Which solvable potential comes closest to a potential that changes its power in five dimensions?

In the continuum in five dimensions, H = −∇² + V(r) (ħ = 1, mass ½), with V(r) = 4√(1 + r⁴). With n radial nodes, bound the levels (n = 0, ℓ = 0), (n = 0, ℓ = 1), (n = 1, ℓ = 1) and (n = 2, ℓ = 0) by pointwise comparison with solvable potentials. Errors, in brackets, are relative to the kinetic energy.

Bounds are rounded outwards (lower ones down, upper ones up). Errors and the gap come from the printed numbers.

Let U be V plus the centrifugal term. If U − W ≥ c everywhere, min–max puts each level above c plus W's level, and U − W ≤ c puts it below. Each c is proved in interval arithmetic, for rounded parameters. Only some of the forms tried are listed. On each side the last is the best, leaving aside any that barely improves on a simpler one. Errors are measured from the middle of the node count's interval.

For n = 0, ℓ = 0, U = 4√(1 + r⁴) + 2/r², and a validated node count gives 11.615 < E < 11.616, with a kinetic energy near 4.54.
- The oscillator form, W = s(s − 1)/r² + b²r², has the level b(4n + 2s + 1). With s = 2 and b = 1.8: W = 2/r² + 3.24r² and U − W ≥ 2.345, tightest at r ≈ 1.2. Adding 1.8·5 ≈ 9.000 gives E ≥ 11.34 (6.1%).
- From below, the search found no gain from moving s away from 2 in the oscillator form.
- Oscillator, with s = 2 and b = 2: W = 2/r² + 4r² and U − W ≤ 4, tightest at r = 0. Adding 2·5 ≈ 10.000 gives E ≤ 14.00 (53%).
- Pseudoharmonic, with s = 2.32 and b = 2: W = 3.0624/r² + 4r² and U − W ≤ 0.602, tightest at r ≈ 0.94. Adding 2·5.64 ≈ 11.280 gives E ≤ 11.89 (6.0%).
The gap is 12%. This is how far the two best curves lie from U:
r | 0.47 | 0.75 | 1.1 | 1.5 | 1.9
probability inside r | 2% | 15% | 50% | 86% | 98%
oscillator, below | 1.036 | 0.422 | 0.014 | 0.214 | 0.942
pseudoharmonic, above | 2.199 | 0.151 | 0.041 | 0.225 | 0.353

For n = 0, ℓ = 1, U = 4√(1 + r⁴) + 6/r², and a validated node count gives 15.236 < E < 15.237, with a kinetic energy near 6.56.
- The Coulomb form, W = s(s − 1)/r² − b/r, has the level −b²/(2n + 2s)². With s = 3 and b = 14.2: W = 6/r² − 14.2/r and U − W ≥ 18.771, tightest at r ≈ 1.3. Adding −(14.2/6)² ≈ −5.6011 gives E ≥ 13.16 (32%).
- Oscillator, with s = 3 and b = 1.88: W = 6/r² + 3.5344r² and U − W ≥ 1.872, tightest at r ≈ 1.4. Adding 1.88·7 ≈ 13.160 gives E ≥ 15.03 (3.1%).
- Oscillator, with s = 3 and b = 2: W = 6/r² + 4r² and U − W ≤ 4, tightest at r = 0. Adding 2·7 ≈ 14.000 gives E ≤ 18.00 (42%).
- Pseudoharmonic, with s = 3.28 and b = 2: W = 7.4784/r² + 4r² and U − W ≤ 0.227, tightest at r ≈ 1.2. Adding 2·7.56 ≈ 15.120 gives E ≤ 15.35 (1.7%).

For n = 1, ℓ = 1, U = 4√(1 + r⁴) + 6/r², and a validated node count gives 23.096 < E < 23.097, with a kinetic energy near 10.6.
- Oscillator, with s = 3 and b = 1.94: W = 6/r² + 3.7636r² and U − W ≥ 1.354, tightest at r ≈ 1.7. Adding 1.94·11 ≈ 21.340 gives E ≥ 22.69 (3.8%).
- Oscillator, with s = 3 and b = 2: W = 6/r² + 4r² and U − W ≤ 4, tightest at r = 0. Adding 2·11 ≈ 22.00 gives E ≤ 26.0 (27%).
- Pseudoharmonic, with s = 3.28 and b = 2: W = 7.4784/r² + 4r² and U − W ≤ 0.227, tightest at r ≈ 1.2. Adding 2·11.56 ≈ 23.120 gives E ≤ 23.35 (2.4%).

For n = 2, ℓ = 0, U = 4√(1 + r⁴) + 2/r², and a validated node count gives 27.147 < E < 27.148, with a kinetic energy near 12.7.
- Oscillator, with s = 2 and b = 1.96: W = 2/r² + 3.8416r² and U − W ≥ 1.114, tightest at r ≈ 1.9. Adding 1.96·13 ≈ 25.480 gives E ≥ 26.59 (4.4%).
- Oscillator, with s = 2 and b = 2: W = 2/r² + 4r² and U − W ≤ 4, tightest at r = 0. Adding 2·13 ≈ 26.00 gives E ≤ 30.0 (22%).
- Pseudoharmonic, with s = 2.32 and b = 2: W = 3.0624/r² + 4r² and U − W ≤ 0.602, tightest at r ≈ 0.94. Adding 2·13.64 ≈ 27.280 gives E ≤ 27.89 (5.8%).

By these comparisons, the step from (n = 1, ℓ = 1) up to (n = 2, ℓ = 0) is between 3.2 and 5.2, which proves their order.